Four-photon Rabi model with a Kerr term: bounds on ⟨a†²a²⟩

A doublet (σz = ±1, σ₊ = σ₋† = |↑⟩⟨↓|) couples to an untruncated oscillator a. In units of a's quantum,
H = a†a + 0.5σz + 0.5a†²a² + 0.03(a⁴ + a†⁴)(σ₊ + σ₋).
Enclose ⟨a†²a²⟩ in the lowest of the states that H connects to |0,↓⟩ (no quanta).

Bounds are rounded outwards (lower ones down, upper ones up), and pivots are rounded down. Widths come from the printed numbers.

a⁴σ₊ annihilates |0,↓⟩, and a†⁴σ₊ and a†⁴σ₋ alternately generate |0,↓⟩, |4,↑⟩, |8,↓⟩, |12,↑⟩, |16,↓⟩, …. In this chain d(n) = ⟨n|H|n⟩ and β(n) = ⟨n−1|H|n⟩², counting sites from 0.
|8j,↓⟩: d(2j) = 8j − 0.5 + 0.5(8j)(8j−1) = 32j² + 4j − 0.5, β(2j) = 0.0009(8j)(8j−1)(8j−2)(8j−3).
|8j+4,↑⟩: d(2j+1) = (8j+4) + 0.5 + 0.5(8j+4)(8j+3) = 32j² + 36j + 10.5, β(2j+1) = 0.0009(8j+4)(8j+3)(8j+2)(8j+1).
Thus d = −0.5, 10.5, 35.5, 78.5, 135.5, 210.5, 299.5, 406.5, … and β = 0, 0.0216, 1.512, 10.692, 39.312, 104.652, 229.5216, 442.26, ….

The lowest state is a trial state for H + εa†²a², whose lowest level therefore obeys E(ε) ≤ E(0) + ε⟨a†²a²⟩. So E(0) is needed from above, and E(±ε) from below. The state ψ = (100, −1) has Σψ² = 10001 and Σdψ² = −5000 + 10.5 = −4989.5, and the links subtract 2(100√0.0216) ≥ 29.3, so ⟨H⟩ ≤ (−4989.5 − 29.3)/10001 ≤ −0.5018. Its own value of a†²a², (12)/10001 ≈ 0.00120, is no bound.

For ε = 0.05, d(2j) = 35.2j² + 3.6j − 0.5 and d(2j+1) = 35.2j² + 38.8j + 11.1. For any weight q > 0, a link can lower the energy by at most qψ(n)² + (β/q)ψ(n−1)², by a completed square. So H ≥ diag R, with R(n) = d(n) − q(n) − β(n+1)/q(n+1) and q(0) = 0. The weights q(2j) = 0.3(8j)(8j−1) and q(2j+1) = 0.3(8j+4)(8j+3) give
R(2j) = 35.2j² + 3.6j − 0.5 − 0.3(8j)(8j−1) − 0.003(8j+2)(8j+1) = 15.808j² + 5.928j − 0.506,
R(2j+1) = 35.2j² + 38.8j + 11.1 − 0.3(8j+4)(8j+3) − 0.003(8j+6)(8j+5) = 15.808j² + 21.736j + 7.41.
Beyond site 3, R(n) ≥ R(4) = 74.582 ≥ x = −0.502, so there the pivots of H − x, eliminated inwards by p(n) = d(n) − x − β(n+1)/p(n+1), are at least q(n). From q(4) = 72, rounding down:
p(3): 85.602 − 39.312/72 → 85.056
p(2): 38.802 − 10.692/85.056 → 38.6762
p(1): 11.602 − 1.512/38.6762 → 11.5629
p(0): 0.002 − 0.0216/11.5629 → 0.0001
All are positive, so E(0.05) ≥ −0.502.

For ε = −0.05, d(2j) = 28.8j² + 4.4j − 0.5 and d(2j+1) = 28.8j² + 33.2j + 9.9. The same q gives R(2j) = 9.408j² + 6.728j − 0.506 and R(2j+1) = 9.408j² + 16.136j + 6.21. Beyond site 3, R(n) ≥ R(4) = 50.582 ≥ x = −0.5022, and from q(4) = 72:
p(3): 72.4022 − 39.312/72 → 71.8562
p(2): 33.2022 − 10.692/71.8562 → 33.0534
p(1): 10.4022 − 1.512/33.0534 → 10.3564
p(0): 0.0022 − 0.0216/10.3564 → 0.0001
So E(−0.05) ≥ −0.5022.

Hence ⟨a†²a²⟩ ≥ (−0.502 + 0.5018)/0.05 = −0.004 (which is trivial) and ⟨a†²a²⟩ ≤ (−0.5018 + 0.5022)/0.05 = 0.008. With more digits in the energies, and ⟨a†²a²⟩ ≈ 0.00217 as the scale:
last site kept | ε | lower | upper | width/⟨a†²a²⟩
1 | ±0.1 | 0.00179 | 0.00261 | 0.38
1 | ±0.01 | 0.0005 | 0.0039 | 1.6
1 | ±0.001 | −0.015 | 0.019 | 16
3 | ±0.1 | 0.00195 | 0.00245 | 0.23
3 | ±0.01 | 0.002145 | 0.002194 | 0.023
3 | ±0.001 | 0.0021667 | 0.0021721 | 0.0025
5 | ±0.1 | 0.00195 | 0.00245 | 0.23
5 | ±0.01 | 0.002145 | 0.002194 | 0.023
5 | ±0.001 | 0.0021669 | 0.0021719 | 0.0023

The curvature −E″(0) ≈ 0.0048 adds about 0.0048|ε| to the width at small ε, while errors in the energies are divided by |ε|. From the row with last site 5 and ε = ±0.001, 0.0021669 ≤ ⟨a†²a²⟩ ≤ 0.0021719.